Spin conditions in density-matrix bounds: the ketenyl radical (HCCO), (9e, 8o)

The model geometry is linear, with these bond lengths in Å: C1–C2 1.27; C2–O 1.18; C1–H 1.07. H is the Coulomb Hamiltonian of 9 electrons in the 8 natural orbitals of a ²B₁ CASSCF/cc-pVDZ solution, with 6 inner orbitals (6 a₁) kept full. This finite model is defined by its integrals in double precision, and its lower bounds say nothing about the continuum.

Orbitals (C2v labels; main atomic weights):
1 (a₁): σ(C1–C2); C1 2p 31%, C2 2p 26%, C2 2s 25%
2 (b₂): π(C2–O); O 2p 65%, C2 2p 30%
3 (b₂): mixed π; C1 2p 62%, O 2p 21%
4 (b₁): π(C2–O); O 2p 54%, C2 2p 39%
5 (b₁): mixed π; C1 2p 63%, O 2p 28%
6 (b₂): π*(C1–C2, C2–O); C2 2p 53%, C1 2p 33%
7 (b₁): π*(C1–C2, C2–O); C2 2p 52%, C1 2p 28%
8 (a₁): σ*(C1–C2); C2 2s 40%, C1 2s 34%

The determinant Φ with occupations |22221000⟩ and unpaired spins up lies at −151.0776 hartree. E is H's lowest doublet eigenvalue, in millihartree (mEh) from there, and −E will be called the correlation energy. How much does each way of imposing the spin tighten the lower bound, and can the bounds order the doublet and the quartet of this H?

Energy bounds are rounded outwards (lower ones down, upper ones up). The gaps and percentages that follow come from the printed numbers.

⟨H⟩ is linear in the one- and two-electron density matrices (the moments), so its minimum under conditions that every state obeys is a lower bound, here certified in interval arithmetic. The minimizing moments are called the optimum. With annihilators a, occupations n = a†a and their total N, ⟨B†B⟩ ≥ 0 for any linear combination B of monomials aa (D), a†a† (Q) or a†a (G). For aaa (T1) or a†aa (T2), the three-electron terms cancel in ⟨B†B + BB†⟩ ≥ 0. T2′ is ⟨B†B + CC†⟩ ≥ 0, where C is of type a†aa and B adds single annihilators to it.

Full CI (602 ²B₁ functions) gives a state Ψ with the leading weights |22221000⟩ 0.914, |22211010⟩ 0.013, |22021200⟩ 0.011, |22120110⟩ 0.0081, |21211110⟩ 0.0077, |22201020⟩ 0.0072 and occupations 1.982, 1.979, 1.949, 1.939, 1.005, 0.070, 0.057, 0.019. Another doublet lies only about 5.3 mEh higher, so an optimum may resemble a mixture of states more than Ψ. Ψ proves E ≤ −119.081 and is numerically exact, so a lower bound's gap to that is its own slack. The lowest quartet (⁴B₁, led by |22121100⟩ 0.912, |22111110⟩ 0.017) is at most 161.197 and the lowest sextet (⁶B₁, led by |22111110⟩ 0.941, |21211110⟩ 0.035) is at most 552.5.

With only ⟨X(N − 9)⟩ = 0, for X = 1 or a†a, every spin is admitted. ⟨X(S_z − 1/2)⟩ = 0 admits every S ≥ 1/2. ⟨S²⟩ = 3/4 can also be put on spin-averaged moments. One can also fix ⟨S²⟩ together with any S_z of the doublet. In the top component, S_z = 1/2, which is Ψ's and has 5 ↑ and 4 ↓ electrons, ⟨S₋S₊⟩ = 3/4 − 1/2×3/2 = 0, so ⟨XS₊⟩ = 0 as well.

Lower bounds on E, with gaps over the correlation energy (– was not run):
imposed | moments | DQG | DQG+T1 | DQG+T1+T2′ | seconds | ⟨S²⟩ at DQG
no spin | 337 | −165.6 (39%) | −141.0 (18%) | −121.37 (1.9%) | 0.1/0.2/2.0 | 0.58
S², averaged | 337 | −162.8 (37%) | −140.3 (18%) | −121.25 (1.8%) | 0.2/0.3/1.9 | 0.75
S_z = 1/2 alone | 840 | −143.4 (20%) | −130.81 (9.8%) | – | 0.5/2.0 | 0.78
S², S_z = 1/2, S₊ | 840 | −142.7 (20%) | −130.00 (9.2%) | −119.840 (0.64%) | 0.7/1.8/11 | 0.75

The top component closes 46% of the averaged DQG gap.

With S_z = 1/2 alone, the DQG optimum breaks ⟨XS₊⟩ = 0 for X = a†₅↓a₅↑.
term of XS₊ | Ψ | that optimum
a†₁↑a†₅↓a₅↑a₁↓ | 0.000 | −0.002
a†₂↑a†₅↓a₅↑a₂↓ | 0.000 | 0.000
a†₃↑a†₅↓a₅↑a₃↓ | 0.000 | 0.003
a†₄↑a†₅↓a₅↑a₄↓ | −0.004 | 0.000
n₅↓ − n₅↑n₅↓ | 0.012 | 0.025
a†₅↓a†₆↑a₆↓a₅↑ | 0.000 | 0.001
a†₅↓a†₇↑a₇↓a₅↑ | −0.006 | −0.011
a†₅↓a†₈↑a₈↓a₅↑ | 0.000 | 0.001
sum | 0.002 (0 before rounding) | 0.017

Even in the top component, the DQG optimum violates T1, for example on orbitals 4 [π(C2–O)], 5 [mixed π] and 7 [π*(C1–C2, C2–O)]. For B = a₇↓a₅↓a₄↓ (braces are anticommutators), {B†, B} = n₄↓n₅↓n₇↓ + (1−n₄↓)(1−n₅↓)(1−n₇↓) = 1 − n₄↓ − n₅↓ − n₇↓ + n₄↓n₅↓ + n₄↓n₇↓ + n₅↓n₇↓ has the mean 0.001 in Ψ, but −0.017 in that optimum. Alone, this inequality gives E ≥ −141.4, closing 5.5% of the gap.

There too, the DQG optimum violates T2, for example on orbitals 3 [mixed π] and 6, 7 [π*(C1–C2, C2–O)]. For B = a†₇↓a₆↓a₃↓, {B†, B} = n₃↓n₆↓(1−n₇↓) + (1−n₃↓)(1−n₆↓)n₇↓ = n₇↓ + n₃↓n₆↓ − n₃↓n₇↓ − n₆↓n₇↓ has the mean 0.009 in Ψ, but −0.006 in that optimum. Alone, this inequality gains next to nothing.

With averaged moments, the DQG optimum violates T1, for example on orbitals 4 [π(C2–O)], 5 [mixed π] and 7 [π*(C1–C2, C2–O)]. For B = a₇↑a₅↑a₄↑, {B†, B} = n₄↑n₅↑n₇↑ + (1−n₄↑)(1−n₅↑)(1−n₇↑) = 1 − n₄↑ − n₅↑ − n₇↑ + n₄↑n₅↑ + n₄↑n₇↑ + n₅↑n₇↑ has the mean 0.001 in the averaged Ψ, but −0.015 in that optimum.

The quartet is bounded with averaged moments and ⟨S²⟩ = 15/4. With the top component's bounds and the two trial energies, that encloses its height above the doublet.
conditions | quartet ≥ | at least | at most
DQG | 64.0 | 64.0 − (−119.081) = 183.081 | 161.197 − (−142.7) = 303.897
DQG+T1 | 102.3 | 102.3 − (−119.081) = 221.381 | 161.197 − (−130.00) = 291.197
DQG+T1+T2′ | 106.1 | 106.1 − (−119.081) = 225.181 | 161.197 − (−119.840) = 281.037
DQG proves that the doublet is the lower of the two in these orbitals, and the last rung pins the splitting to a width of 55.856, or 20% of the trial energies' difference.